Stark shift of HNO at 200 kV/cm

Treat HNO as a rigid rotor with principal axes a, b and c, ignoring nuclear spin. Its calculated dipole (B3LYP/def2-TZVPPD) is 1.01 D along the a axis and 1.29 D along the b axis. With no angular momentum about the field, a state is a function of the field's direction n = (x, y, z) in the frame (a, b, c). In GHz, with its rounded rotational constants, a coupling of 0.5034 per D·kV/cm and L = −i n×∇ on the unit sphere,

H = 561 L_x² + 43.1 L_y² + 40 L_z² − 102x − 130y.

Bound its lowest eigenvalue E, and how well 200 kV/cm orients the dipole. All claims are about this model, not about experiment.

Bounds, including derived ones and any figure marked "at least", are rounded outwards (lower ones down, upper ones up), and the field term's minimum is rounded down. Gaps and percentages come from the printed bounds.

The field term alone gives E ≥ −165.240. To use the kinetic energy, take Barta's bound E ≥ min Hψ/ψ with ψ = exp(k·n). The linear part of this local energy is (83.1k_x − 102)x + (601k_y − 130)y, when k_z = 0, and the rest is −561(n×k)_x² − 43.1(n×k)_y² − 40(n×k)_z². Cancelling the linear part, with k ≈ (1.23, 0.216, 0), proves E ≥ −91.2. The better choice k = (0.7, 0.19, 0) has

Hψ/ψ ≈ −43.83x − 15.81y − 1.44x² + 10.64xy − 19.6y² − 41.37z².

Add 41.4(x² + y² + z² − 1), which is zero, and complete the squares:

39.96(x + 0.1331y − 0.5485)² + 21.09(y − 0.2364)² + 0.0289z² − 54.6.

Done in exact fractions, this gives E ≥ −54.6.

From above, k = (0.93, 0.2, 0) has |⟨n⟩| = coth 2|k| − 1/(2|k|) = 0.519912, with |k| = 0.951262, and energy (0.519912/0.951262)(41.55·0.93² + 300.5·0.2² − 102·0.93 − 130·0.2). Hence E ≤ −39.84.

For a convergent ladder, keep the spherical harmonics up to J, and within the rest replace the field term by its minimum, about −165.240. That lowers H and leaves only shell J + 1 coupled; higher shells lie above 40(J + 2)(J + 3) − 165.240. At J = 0 the coupled levels solve E = −102²/[3(−82.1 − E)] − 130²/[3(435.8 − E)], the rest of shell 1 lies at 438.9, and the bound is the least of all these.

J | lower | Ritz (upper) | gap/|E| | time
0 | −116 | 0 | 288% | 5 ms
1 | −42.8 | −37.5 | 13% | 5 ms
2 | −40.261 | −40.204 | 0.14% | 5 ms
3 | −40.24978 | −40.24954 | 0.00060% | 7 ms
4 | −40.249753 | −40.249752 | 2.5×10⁻⁶% | 6 ms

So the exponentials miss E by 36% from below and 1.0% from above, and the ladder passes them at J = 1 and J = 2. Second-order perturbation theory, −(102²/83.1 + 130²/601)/3 = −51.1, is too low by at least 10. Harmonic libration about the field, with quanta 115.0 and 346.7, gives half their sum less 165.240, or 65.61, too high by at least 100. Taken alone, the dipole along a gives [−32.765, −32.764] and the dipole along b gives [−9.3202, −9.3201]; their sum is too low by at least 1.8.

E is concave in the field, and its slope against the relative field is −√(102² + 130²)⟨cos⟩, for the angle between dipole and field. At 198 and 202 kV/cm it is at least −39.5784 and −40.9244, against at most −40.2497 midway. So (−39.5784 + 40.2497)/0.01 ≤ √(102² + 130²)⟨cos⟩ ≤ (−40.2497 + 40.9244)/0.01, and for HNO ⟨cos⟩ lies in [0.4062, 0.4084]. The last Ritz state has ⟨n⟩ = (0.513, 0.115, 0), uncertified, for a dipole along (0.617, 0.787, 0). The next eigenvalue of this H, 83.1 above E without a field, lies in [91.57819, 91.57823] by the last row's matrices, which is 131.827 to 131.828 above it.

Gaps and ratios use the printed bounds unless stated. Intermediate decimals and uncertified values are each rounded from full precision, but the libration estimate uses the printed ones. The comparisons with E use the table's best bounds, which are tighter than the worked exponentials'.